Whole electrons as constraints: singlet TaN as its bond stretches, (8e, 9o)

The bond length is set to r = 1.69, 3.4, 4.2 and 5.4 Å. At each point H is the Coulomb Hamiltonian of 8 electrons in the 9 active orbitals of a ¹B₁ CASSCF/def2-SVP (core potential on Ta) solution, with 6 inner orbitals (4 a₁, 1 b₁, 1 b₂) kept full. The orbitals are instead those of ¹A₁ at 1.69 Å. This finite model is defined by its integrals in double precision, and its lower bounds say nothing about the continuum.

The active orbitals are rotated to diagonalize their Löwdin population on one side of the bond, A (Ta), assigned to A if that exceeds ½, and made natural within each side. At 5.4 Å, A has orbitals 1, 2, 3, 4, 5 and 6 of these (C2v labels):
1 (a₁): Ta 6sσ
2 (a₁): Ta 5d
3 (a₁): Ta 5d
4 (b₂): Ta 5dπ
5 (a₂): Ta 5dδ
6 (b₁): Ta 5dπ
7 (a₁): N 2pσ
8 (b₁): N 2pπ
9 (b₂): N 2pπ

E(r) is H's lowest singlet eigenvalue, in millihartree (mEh) from −110.815 hartree, and the stretching energy is E(5.4 Å) − E(1.69 Å). Do the density-matrix lower bounds share out fractions of an electron, and what does it buy to forbid that?

Energy bounds are rounded outwards (lower ones down, upper ones up). The gaps and percentages that follow come from the printed numbers.

⟨H⟩ is linear in the one- and two-electron density matrices (the moments), so its minimum under conditions that every state obeys is a lower bound, here certified in interval arithmetic. The minimizing moments are called the optimum. With annihilators a, occupations n = a†a and their total N, ⟨B†B⟩ ≥ 0 for any linear combination B of monomials aa (D), a†a† (Q) or a†a (G). For aaa (T1) or a†aa (T2), the three-electron terms cancel in ⟨B†B + BB†⟩ ≥ 0. The moments are spin-invariant, and obey the sum rules ⟨X(N − 8)⟩ = ⟨XS_z⟩ = 0 for X = 1 or a†a.

A count K, meaning a sum of occupations with integer coefficients, has integer eigenvalues, so ⟨(K − j)(K − j − 1)⟩ ≥ 0 for every whole j. This cut is linear in the moments. It says that if ⟨K⟩ has the fractional part f, then K's variance is at least f(1 − f), where G only asks for 0.

Full CI gives a numerically exact trial state Ψ, and a stretching energy of 195.816 mEh. Each lower bound below is followed by its gap to the trial energy, as a share of that. N_A counts the active electrons on A, and is listed by its mean and variance (rounded and uncertified). A ! marks a variance that no state could have.
r | E ≤ | N_A in Ψ | E ≥ by DQG | its N_A | E ≥ by DQG+T1+T2 | its N_A
1.69 Å | 0.084 | 4.587, 0.656 | −15.54 (8.0%) | 4.597, 0.598 | −1.795 (0.96%) | 4.588, 0.642
3.4 Å | 197.79 | 4.988, 0.024 | 176.3 (11%) | 4.929, 0.030 ! | 189.25 (4.4%) | 4.955, 0.025 !
4.2 Å | 196.29 | 4.999, 0.003 | 179.70 (8.5%) | 4.985, 0.007 ! | 189.15 (3.6%) | 4.993, 0.003 !
5.4 Å | 195.90 | 5.000, 0.000 | 180.16 (8.0%) | 4.999, 0.003 | 188.93 (3.6%) | 5.000, 0.000
At 5.4 Å neither optimum clearly breaks the cut for N_A, but other counts can still be too sharp.

At 5.4 Å, Ψ has the leading weights |211100111⟩ 0.811, |210011111⟩ 0.149, |120011111⟩ 0.010, |111011111⟩ 0.0050 (digits are occupations), and the mean occupations 1.95, 1.00, 0.84, 0.84, 0.19, 0.19, 1.00, 1.00, 1.00. The DQG optimum has 1.90, 0.80, 0.66, 0.66, 0.49, 0.49, 1.00, 1.00, 1.00. A search over coefficients 0 and ±1 now adds, at first one at a time, cuts that are violated by over 0.001 (n with no arrow counts both spins). Each line describes the optimum under the cuts above it, only the first few are shown, and a sum marked ≈ was taken before rounding. From DQG, each line's cut is the best of up to six tried, except an opening one for N_A.

From DQG, where E ≥ 180.16:
K = n₃ + n₄ − n₇ has the mean 0.660 + 0.657 − 1.001 ≈ 0.316 and, from its terms' variances and covariances, the variance 0.237 + 0.239 + 0.001 + 2(−0.149 + 0.000 − 0.003) ≈ 0.173, below 0.316×0.684 = 0.216 (in Ψ, 0.672 and 0.538). Imposing ⟨K(K − 1)⟩ ≥ 0 gains next to nothing.
K = n₁↑ + n₂↑ − n₁↓ has the mean 0.402 and the variance 0.204, below 0.402×0.598 = 0.240 (in Ψ, 0.501 and 0.286). Imposing ⟨K(K − 1)⟩ ≥ 0 gives E ≥ 180.29, with 0.8% of the gap closed so far.
K = n₃ + n₄ − n₈ − n₉ has the mean −0.684 and the variance 0.161, below 0.316×0.684 = 0.216 (in Ψ, −0.328 and 0.538). Imposing ⟨K(K + 1)⟩ ≥ 0 gains next to nothing.
K = n₁↑ + n₇ + n₈ + n₉ has the mean 3.946 and the variance 0.035, below 0.946×0.054 = 0.051 (in Ψ, 3.976 and 0.023). Imposing ⟨(K − 3)(K − 4)⟩ ≥ 0 gives E ≥ 180.52, with 2.3% of the gap closed so far.
K = N_A = n₁ + n₂ + n₃ + n₄ + n₅ + n₆ has the mean 4.984 and the variance 0.002, below 0.984×0.016 = 0.016 (in Ψ, 5.000 and 0.000). Imposing ⟨(K − 4)(K − 5)⟩ ≥ 0 gives E ≥ 181.19, with 6.5% of the gap closed so far.

From DQG+T1+T2, where E ≥ 188.93:
K = n₃ + n₄ has the mean 1.327 and the variance 0.206, below 0.327×0.673 = 0.220 (in Ψ, 1.672 and 0.538). Imposing ⟨(K − 1)(K − 2)⟩ ≥ 0 gains next to nothing.

At 3.4 Å, the orbitals are 1 [Ta 6sσ, a₁], 2 [Ta 5d, a₁], 3 [Ta 5d, a₁], 4 [Ta 5dπ, b₂], 5 [Ta 5dδ, a₂], 6 [Ta 5dπ, b₁], 7 [N 2pσ, a₁], 8 [N 2pπ, b₂] and 9 [N 2pπ, b₁], with the first 6 on A. Ψ has the leading weights |211100111⟩ 0.751, |210011111⟩ 0.182, |111011111⟩ 0.015, |201100211⟩ 0.0062, and the mean occupations 1.94, 0.99, 0.80, 0.80, 0.23, 0.22, 1.01, 1.00, 1.00. The DQG optimum has 1.83, 0.80, 0.68, 0.65, 0.47, 0.50, 1.05, 1.01, 1.01. Another singlet lies within 1 mEh of Ψ, so a difference in occupations need not be an error.

From DQG, where E ≥ 176.3:
K = N_A = n₁ + n₂ + n₃ + n₄ + n₅ + n₆ has the mean 4.929 and the variance 0.030, below 0.929×0.071 = 0.066 (in Ψ, 4.988 and 0.024). Imposing ⟨(K − 4)(K − 5)⟩ ≥ 0 gives E ≥ 177.4, with 5.1% of the gap closed.
K = n₂ + n₆ + n₇ + n₉ has the mean 3.338 and the variance 0.201, below 0.338×0.662 = 0.224 (in Ψ, 3.226 and 0.210). Imposing ⟨(K − 3)(K − 4)⟩ ≥ 0 gains next to nothing.

From DQG+T1+T2, where E ≥ 189.25:
K = N_A = n₁ + n₂ + n₃ + n₄ + n₅ + n₆ has the mean 4.955 and the variance 0.025, below 0.955×0.045 = 0.043 (in Ψ, 4.988 and 0.024). Imposing ⟨(K − 4)(K − 5)⟩ ≥ 0 gives E ≥ 189.48, with 2.7% of the gap closed.
K = n₁ + n₃ + n₄ + n₅ has the mean 3.672 and the variance 0.205, below 0.672×0.328 = 0.220 (in Ψ, 3.774 and 0.211). Imposing ⟨(K − 3)(K − 4)⟩ ≥ 0 gains next to nothing.

The lower bounds after up to 26 such cuts each (at most 12 a round), with the share of each gap that the cut for N_A alone closes, and that all of them close (– if the search found none violated by over 0.001 at the start, or there was no gap):
r | DQG and cuts | N_A alone | all cuts | DQG+T1+T2 and cuts | N_A alone | all cuts
1.69 Å | −14.90 (7.7%) | – | 4.1% | −1.795 (0.96%) | – | –
3.4 Å | 177.4 (10%) | 5.1% (E ≥ 177.4) | 5.1% | 189.49 (4.2%) | 2.7% (E ≥ 189.48) | 2.8%
4.2 Å | 180.32 (8.2%) | 0.7% (E ≥ 179.82) | 3.7% | 189.17 (3.6%) | 0.3% (E ≥ 189.17) | 0.3%
5.4 Å | 181.20 (7.5%) | – | 6.6% | 188.93 (3.6%) | – | 0%

At 5.4 Å, DQG with cuts (12 s, the whole search included) is still looser than DQG+T1+T2 without (5.8 s). In this orbital space the stretching energy is at least 180.16 − 0.084 = 180.076 mEh by DQG, and at least 188.93 − 0.084 = 188.846 by DQG+T1+T2 and cuts.